Ising model on the body-centred tetragonal lattice, with J₁, J₂, W₁, W₂ and h

The infinite body-centred tetragonal lattice consists of the integer points (x, y, z) with all three coordinates even or all odd, with metric R² = x² + y² + 3z². Each site has a spin σ = ±1, and H = Σ J σᵢσⱼ + Σ W σᵢσⱼσₖ − Σ h σᵢ, counting each pair once, with couplings labelled by symmetry class. W₁ acts on every image of the triangle (0,0,0), (2,0,0), (1,1,1) (8 per site). W₂ acts on every image of the right triangle (0,0,0), (2,0,0), (0,2,0) (4 per site).

class | R² | example | pairs per site
1 | 4 | (0,0,0) to (2,0,0) | 2
2 | 5 | (0,0,0) to (1,1,1) | 4

Bound the ground-state energy per site, E₀, for (J₁, J₂, W₁, W₂, h) = (−8, 4, 4, −1, 29), (4, 3, −2, 1, 1) and (6, 1, 3, 1, 5).

With spatial averages M = ⟨σ⟩, C = ⟨σᵢσⱼ⟩ and T = ⟨σᵢσⱼσₖ⟩, the energy per site is E = 2J₁C₁ + 4J₂C₂ + 8W₁T₁ + 4W₂T₂ − hM. An inequality that holds in every state of a small cluster can be averaged over all the cluster's symmetry images. That makes it a linear constraint on these moments in any configuration, periodic or not. Below, a, b, c, … are the values on a cluster's sites, in order, and brackets give the classes of their pairs. Each step adds a constraint that the last optimum violates, and minimizes E again. The steps were picked from a wider search, with the final certificate known.

For (−8, 4, 4, −1, 29), E = −29M − 16C₁ + 16C₂ + 32T₁ − 4T₂. Term by term, E ≥ −97 at the moments (M, C₁, C₂, T₁, T₂) = (1, 1, −1, −1, 1).
On the pair a (0,0,0), b (1,1,1) [in class 2], L₁ = ⟨(1−a)(1−b)⟩ = 1 − 2M + C₂ ≥ 0. It was −2 at the last optimum; now linear programming gives E ≥ −68 at (0, 1, −1, −1, 1).
On the triangle a (0,0,0), b (2,0,0), c (1,1,1) [ab in class 1; abc in T₁], ⟨(1−a)(1+b)(1−c) + (1+a)(1−b)(1−c)⟩ = 2 − 2M − 2C₁ + 2T₁, so L₂ = 1 − M − C₁ + T₁ ≥ 0. It was −1; now E ≥ −52 at (0, 0, −1, −1, 1).
On (0,0,0), (2,0,0), (1,1,1) [ab in class 1; ac, bc in 2], ⟨(a+b+c)²⟩ = 3 + 2C₁ + 4C₂ ≥ 1, as the sum is odd, so L₃ = 1 + C₁ + 2C₂ ≥ 0. It was −1; now E ≥ −137/3 at (1/3, −1/3, −1/3, −1, 1).
On (0,0,0), (2,0,0), (0,2,0), add these lines, whose means follow the arrows:
  −(b + c) → −2M
  ab + ac → 2C₁
  −2abc → −2T₂
Over 2³ states the least sum is −2, so L₄ = 1 − M + C₁ − T₂ ≥ 0. It was −2/3; now E ≥ −44 at (0, 0, −1/2, −1, 1).
On (0,0,0), (2,0,0), (1,1,1) [ab in 1; ac, bc in 2; abc in T₁], L₅ = ⟨(1+a)(1+b)(1+c)⟩ = 1 + 3M + C₁ + 2C₂ + T₁ ≥ 0. It was −1; now E ≥ −43 at (1/3, −1/3, −1/3, −1, 1/3).
On the tetrahedron a (0,0,0), b (2,0,0), c (1,−1,1), d (1,1,1), add:
  a + b + c + d → 4M
  2(ab + cd) → 4C₁
  2(ac + ad + bc + bd) → 8C₂
  3(abc + abd + acd + bcd) → 12T₁
Over 2⁴ states the least sum is −4, so L₆ = 1 + M + C₁ + 2C₂ + 3T₁ ≥ 0. It was −8/3; now E ≥ −36 at (0, 1, −1, 0, 1).
On the sites of L₄, add:
  b + c → 2M
  −(ab + ac) → −2C₁
  −2abc → −2T₂
Over 2³ states the least sum is −2, so L₇ = 1 + M − C₁ − T₂ ≥ 0. It was −1; now E ≥ −35 at (1/3, 1/3, −1/3, −1/3, 1).
On the square a (0,0,0), b (2,0,0), c (0,2,0), d (2,2,0), add:
  ab + ac + bd + cd → 4C₁
  −2(abc + abd + acd + bcd) → −8T₂
Over 2⁴ states the least sum is −4, so L₈ = 1 + C₁ − 2T₂ ≥ 0. It was −2/3; now E ≥ −137/4 at (1/4, 1/2, −1/2, −1/4, 3/4).
The certificate is E + 137/4 = (123/16)L₁ + (625/32)L₂ + (133/32)L₆ + (7/4)L₇ + (9/8)L₈, in which no term is negative. From above, a search of periodic cells suggests σ = −1 only at (0,0,0), (2,0,0), (0,2,0), with periods (4,0,0), (0,4,0), (2,2,2) (8-site cell). Per cell 4 of 16 and 24 of 32 pairs are antiparallel, which matches the optimum, so E₀ = −137/4.
Relative to the ordering energy (a uniformly random configuration’s energy minus this one’s), 137/4, the gap went 183%, 99%, 52%, 33%, 28%, 26%, 5.1%, 2.2%, 0, and dropping one constraint reopens it to 14% (L₁), 90% (L₂), 26% (L₆), 5.1% (L₇) or 2.2% (L₈). The simpler choice of σ = −1 only where x + y + z ≡ 0 mod 4 (4-site cell) has moments (1/2, 0, 0, −1/2, 1/2), so the certificate's nonzero term is L₇ = 1, and it lies (7/4)·1 = 7/4 above the lower bound.

For (4, 3, −2, 1, 1), E = −M + 8C₁ + 12C₂ − 16T₁ + 4T₂. With L₁ to L₈, E ≥ −57/2 at (1/2, −1, 0, 1, −1).
On (0,0,0), (2,0,0) [in class 1], L₉ = ⟨(1−a)(1−b)⟩ = 1 − 2M + C₁ ≥ 0. It was −1; now E ≥ −28 at (0, −1, 0, 1, −1).
On the sites of L₆, add:
  −(a + b + c + d) → −4M
  2(ab + cd) → 4C₁
  2(ac + ad + bc + bd) → 8C₂
  −3(abc + abd + acd + bcd) → −12T₁
Over 2⁴ states the least sum is −4, so L₁₀ = 1 − M + C₁ + 2C₂ − 3T₁ ≥ 0. It was −3; now E ≥ −15 at (−1, −1, 1, 1, −1).
On the sites of L₉, L₁₁ = ⟨(1+a)(1+b)⟩ = 1 + 2M + C₁ ≥ 0. It was −2; now E ≥ −12 at (0, −1, 0, 0, −1).
On the sites of L₈, add:
  ab + ac + bd + cd → 4C₁
  2(abc + abd + acd + bcd) → 8T₂
Over 2⁴ states the least sum is −4, so L₁₂ = 1 + C₁ + 2T₂ ≥ 0. It was −2; now E ≥ −11 at (−1, 1, 0, 1, −1).
On the sites of L₁, L₁₃ = ⟨(1+a)(1+b)⟩ = 1 + 2M + C₂ ≥ 0. It was −1; now E ≥ −67/7 at (−5/7, 3/7, 3/7, 1, −5/7).
On the sites of L₂, ⟨(1−a)(1+b)(1+c) + (1+a)(1−b)(1+c)⟩ = 2 + 2M − 2C₁ − 2T₁, so L₁₄ = 1 + M − C₁ − T₁ ≥ 0. It was −8/7; now E ≥ −19/2 at (−1/2, 0, 0, 1/2, −1/2).
The certificate is E + 19/2 = (11/16)L₅ + (85/16)L₁₀ + (3/4)L₁₁ + 2L₁₂ + (3/4)L₁₄. Take σ = +1 only where x + y + z ≡ 0 mod 4 (4-site cell). Per cell 4 of 8 and 8 of 16 pairs are antiparallel, which matches the optimum, so E₀ = −19/2.
Relative to the ordering energy, 19/2, the gap went 200%, 195%, 58%, 26%, 16%, 0.75%, 0, and dropping one constraint reopens it to 156% (L₁₀), 16% (L₁₁), 26% (L₁₂) or 0.75% (L₁₄). Dropping just L₅ costs nothing. For general couplings the multipliers are (24J₂ + 24W₁ + 4W₂ − 4J₁ − h)/16 on L₅, (4J₁ + 8J₂ − 24W₁ − 4W₂ + h)/16 on L₁₀, (4J₁ − 8J₂ − 8W₁ − 4W₂ − h)/4 on L₁₁, 2W₂ on L₁₂ and (4W₂ − 4J₁ − 8W₁ − h)/4 on L₁₄. Varying W₁ alone, the proof holds for −59/24 ≤ W₁ ≤ −13/8. Above −13/8 the structure is beaten by σ = −1 only where x − y ≡ 0 mod 4 (2-site cell), with moments (0, −1, 0, 0, 0).

For (6, 1, 3, 1, 5), E = −5M + 12C₁ + 4C₂ + 24T₁ + 4T₂. With L₁ to L₁₄, E ≥ −27 at (1/3, −1/3, 1, −1, −1/3).
On the sites of L₅, L₁₅ = ⟨(1−a)(1−b)(1+c)⟩ = 1 − M + C₁ − 2C₂ + T₁ ≥ 0. It was −8/3; now E ≥ −33/2 at (1/2, 0, 0, −1/2, −1/2).
On a (0,0,0), b (2,0,0), c (0,2,0), d (2,2,0), e (1,1,1), add:
  −2(a + b + c + d) − 4e → −12M
  −(ab + ac + bd + cd) → −4C₁
  2(ae + be + ce + de) → 8C₂
  3(abe + ace + bde + cde) → 12T₁
  4(abc + abd + acd + bcd) → 16T₂
Over 2⁵ states the least sum is −12, so L₁₆ = 3 − 3M − C₁ + 2C₂ + 3T₁ + 4T₂ ≥ 0. It was −2; now E ≥ −15 at (1/3, −1/3, 0, −1/3, −1/3).
The certificate is E + 15 = (23/4)L₆ + 2L₉ + (1/2)L₁₂ + (9/2)L₁₅ + (3/4)L₁₆. Take σ = −1 only where x + y + z ≡ 0 mod 3 (3-site cell). Per cell 4 of 6 and 6 of 12 pairs are antiparallel, which matches the optimum, so E₀ = −15.
Relative to the ordering energy, 15, the gap went 80%, 10%, 0, and dropping one constraint reopens it to 98% (L₆), 4.8% (L₉), 6.7% (L₁₂), 80% (L₁₅) or 10% (L₁₆). As T₂ = −1/3 − (1/12)L₆ − (1/6)L₉ + (1/3)L₁₂ + (1/12)L₁₆, any configuration within ε of E₀ has −1/3 − (1/12)ε ≤ T₂ ≤ −1/3 + (2/3)ε.

The searches whose results were kept took 1 s.